Moments of a positive wave function for a linear rotor in an axial field

(a) A linear rotor has H = L² + V with V = −cos θ, in units of its rotational constant. E₀ is its lowest energy. Enclose E₀ by the method of Handy and Bessis, with no trial state.
(b) As in (a), with V = −2 cos θ.

Bounds are rounded outwards (lower ones down, upper ones up). Gaps and percentages come from the rounded numbers as printed.

(a) The ground state has no node, so work among functions of θ alone. Here ∇²ψ = ψ″ + ψ′ cot θ, with weight sin θ. With c = cos θ ∈ [−1, 1], V = −c.

The lowest eigenfunction ψ is positive, so μₙ = (cⁿ, ψ) are moments of a positive measure; set μ₀ = 1. Moving H onto the test function gives Eμₙ = (Hcⁿ, ψ), which fixes each next moment.

Eμ₀ = −μ₁ gives μ₁ = −E. As 1 − c ≥ 0, μ₀ − μ₁ ≥ 0, that is E ≥ −1. As c + 1 ≥ 0, μ₀ + μ₁ ≥ 0, that is E ≤ 1.

Eμ₁ = 2μ₁ − μ₂ gives μ₂ = E² − 2E. As (c + 1)(1 − c) ≥ 0, μ₀ − μ₂ ≥ 0, that is −E² + 2E + 1 ≥ 0. Its real zeros are near −0.4142 and 2.41. It is negative on [−1, −0.42], so E₀ > −0.42. By Cauchy–Schwarz, μ₀μ₂ − μ₁² ≥ 0, that is E ≤ 0.

Eμ₂ = −2μ₀ + 6μ₂ − μ₃ gives μ₃ = −E³ + 8E² − 12E − 2. By Cauchy–Schwarz with weight 1 − c, (μ₀ − μ₁)(μ₂ − μ₃) − (μ₁ − μ₂)² ≥ 0, that is −2E³ + E² + 6E + 1 ≥ 0. Its real zeros are near −1.39, −0.17342 and 2.07. It is negative on [−0.42, −0.174], so E₀ > −0.174. By Cauchy–Schwarz with weight 1 + c, (μ₀ + μ₁)(μ₂ + μ₃) − (μ₁ + μ₂)² ≥ 0, that is −2E³ + 7E² − 6E − 1 ≥ 0. Its real zero is near −0.14214. It is negative on [−0.142, 0], so E₀ < −0.142.

Eμ₃ = −6μ₁ + 12μ₃ − μ₄ gives μ₄ = E⁴ − 20E³ + 108E² − 136E − 24. By Cauchy–Schwarz with weight 1 − c², (μ₀ − μ₂)(μ₂ − μ₄) − (μ₁ − μ₃)² ≥ 0, that is −3E⁵ + 30E⁴ − 78E³ + 24E² + 69E + 10 ≥ 0. Its real zeros are near −0.623, −0.158432, 2.08, 2.70 and 5.99. It is negative on [−0.174, −0.1585], so E₀ > −0.1585. By Cauchy–Schwarz with weight c², μ₂μ₄ − μ₃² ≥ 0, that is −3E⁵ + 30E⁴ − 82E³ + 68E² − 2 ≥ 0. Its real zeros are near −0.156570, 0.194, 1.68, 2.13 and 6.16. It is negative on [−0.1565, −0.142], so E₀ < −0.1565.

Eμ₄ = −12μ₂ + 20μ₄ − μ₅ gives μ₅ = −E⁵ + 40E⁴ − 508E³ + 2284E² − 2672E − 480. As (c + 1)²(1 − c)³ ≥ 0, μ₀ − μ₁ − 2μ₂ + 2μ₃ + μ₄ − μ₅ ≥ 0, that is E⁵ − 39E⁴ + 486E³ − 2162E² + 2517E + 453 ≥ 0. Its real zeros are near −0.157815, 2.09, 6.04, 11.9 and 19.2. It is negative on [−0.1585, −0.1579], so E₀ > −0.1579. As (c + 1)³(1 − c)² ≥ 0, μ₀ + μ₁ − 2μ₂ − 2μ₃ + μ₄ + μ₅ ≥ 0, that is −E⁵ + 41E⁴ − 526E³ + 2374E² − 2781E − 499 ≥ 0. Its real zeros are near −0.157506, 2.09, 6.01, 11.9 and 21.1. It is negative on [−0.1575, −0.1565], so E₀ < −0.1575.

So −0.15790 ≤ E₀ ≤ −0.15750, a gap of 0.048% of the zero-point energy (0.842). Numerically (uncertified) E₀ ≈ −0.157663. On the same scale the lower bounds −1.00000, −0.42000, −0.17400, −0.15850 and −0.15790 miss it by 100%, 31%, 1.9%, 0.099% and 0.028%, and the upper bounds 1.00000, 0.00000, −0.14200, −0.15650 and −0.15750 by 137%, 19%, 1.9%, 0.14% and 0.019%.

(b) With c = cos θ ∈ [−1, 1], V = −2c.

Eμ₀ = −2μ₁ gives μ₁ = −E/2. As 1 − c ≥ 0, μ₀ − μ₁ ≥ 0, that is E ≥ −2. As c + 1 ≥ 0, μ₀ + μ₁ ≥ 0, that is E ≤ 2.

Eμ₁ = 2μ₁ − 2μ₂ gives μ₂ = (E² − 2E)/4. As (c + 1)(1 − c) ≥ 0, μ₀ − μ₂ ≥ 0, that is −E² + 2E + 4 ≥ 0. Its real zeros are near −1.2361 and 3.24. It is negative on [−2, −1.24], so E₀ > −1.24. By Cauchy–Schwarz, μ₀μ₂ − μ₁² ≥ 0, that is E ≤ 0.

Eμ₂ = −2μ₀ + 6μ₂ − 2μ₃ gives μ₃ = (−E³ + 8E² − 12E − 8)/8. By Cauchy–Schwarz with weight 1 − c, (μ₀ − μ₁)(μ₂ − μ₃) − (μ₁ − μ₂)² ≥ 0, that is −E³ − E² + 6E + 4 ≥ 0. Its real zeros are near −2.68, −0.64207 and 2.32. It is negative on [−1.24, −0.643], so E₀ > −0.643. By Cauchy–Schwarz with weight 1 + c, (μ₀ + μ₁)(μ₂ + μ₃) − (μ₁ + μ₂)² ≥ 0, that is −E³ + 5E² − 6E − 4 ≥ 0. Its real zero is near −0.46750. It is negative on [−0.467, 0], so E₀ < −0.467.

Eμ₃ = −6μ₁ + 12μ₃ − 2μ₄ gives μ₄ = (E⁴ − 20E³ + 108E² − 112E − 96)/16. By Cauchy–Schwarz with weight 1 − c², (μ₀ − μ₂)(μ₂ − μ₄) − (μ₁ − μ₃)² ≥ 0, that is −3E⁵ + 30E⁴ − 60E³ − 120E² + 240E + 160 ≥ 0. Its real zeros are near −1.71, −0.565490, 2.27, 4.13 and 5.88. It is negative on [−0.643, −0.5655], so E₀ > −0.5655. By Cauchy–Schwarz with weight c², μ₂μ₄ − μ₃² ≥ 0, that is −3E⁵ + 30E⁴ − 76E³ + 56E² − 32 ≥ 0. Its real zeros are near −0.54682, 2.43 and 6.57. It is negative on [−0.546, −0.467], so E₀ < −0.546.

Eμ₄ = −12μ₂ + 20μ₄ − 2μ₅ gives μ₅ = (−E⁵ + 40E⁴ − 508E³ + 2224E² − 2048E − 1920)/32. As (c + 1)²(1 − c)³ ≥ 0, μ₀ − μ₁ − 2μ₂ + 2μ₃ + μ₄ − μ₅ ≥ 0, that is E⁵ − 38E⁴ + 460E³ − 1960E² + 1776E + 1696 ≥ 0. Its real zeros are near −0.560498, 2.31, 6.20, 11.3 and 18.8. It is negative on [−0.5655, −0.5605], so E₀ > −0.5605. As (c + 1)³(1 − c)² ≥ 0, μ₀ + μ₁ − 2μ₂ − 2μ₃ + μ₄ + μ₅ ≥ 0, that is −E⁵ + 42E⁴ − 540E³ + 2360E² − 2160E − 2016 ≥ 0. Its real zeros are near −0.553851, 2.28, 6.00, 11.9 and 22.4. It is negative on [−0.5538, −0.546], so E₀ < −0.5538.

Eμ₅ = −20μ₃ + 30μ₅ − 2μ₆ gives μ₆ = (E⁶ − 70E⁵ + 1708E⁴ − 17384E³ + 68128E² − 58560E − 56960)/64. As (c + 1)³(1 − c)³ ≥ 0, μ₀ − 3μ₂ + 3μ₄ − μ₆ ≥ 0, that is −E⁶ + 70E⁵ − 1696E⁴ + 17144E³ − 66880E² + 57312E + 55872 ≥ 0. Its real zeros are near −0.557470, 2.29, 6.11, 12.0, 19.4 and 30.7. It is negative on [−0.5605, −0.5575], so E₀ > −0.5575. As (c + 1)⁴(1 − c)² ≥ 0, μ₀ + 2μ₁ − μ₂ − 4μ₃ − μ₄ + 2μ₅ + μ₆ ≥ 0, that is E⁶ − 74E⁵ + 1864E⁴ − 19304E³ + 76320E² − 65952E − 63936 ≥ 0. Its real zeros are near −0.557019, 2.29, 6.09, 12.0, 20.3 and 33.9. It is negative on [−0.557, −0.5538], so E₀ < −0.557.

So −0.55750 ≤ E₀ ≤ −0.55700, a gap of 0.035% of the zero-point energy (1.44). Numerically (uncertified) E₀ ≈ −0.557285. On the same scale the lower bounds −2.00000, −1.24000, −0.64300, −0.56550, −0.56050 and −0.55750 miss it by 100%, 47%, 6.0%, 0.57%, 0.22% and 0.015%, and the upper bounds 2.00000, 0.00000, −0.46700, −0.54600, −0.55380 and −0.55700 by 178%, 39%, 6.3%, 0.78%, 0.24% and 0.020%.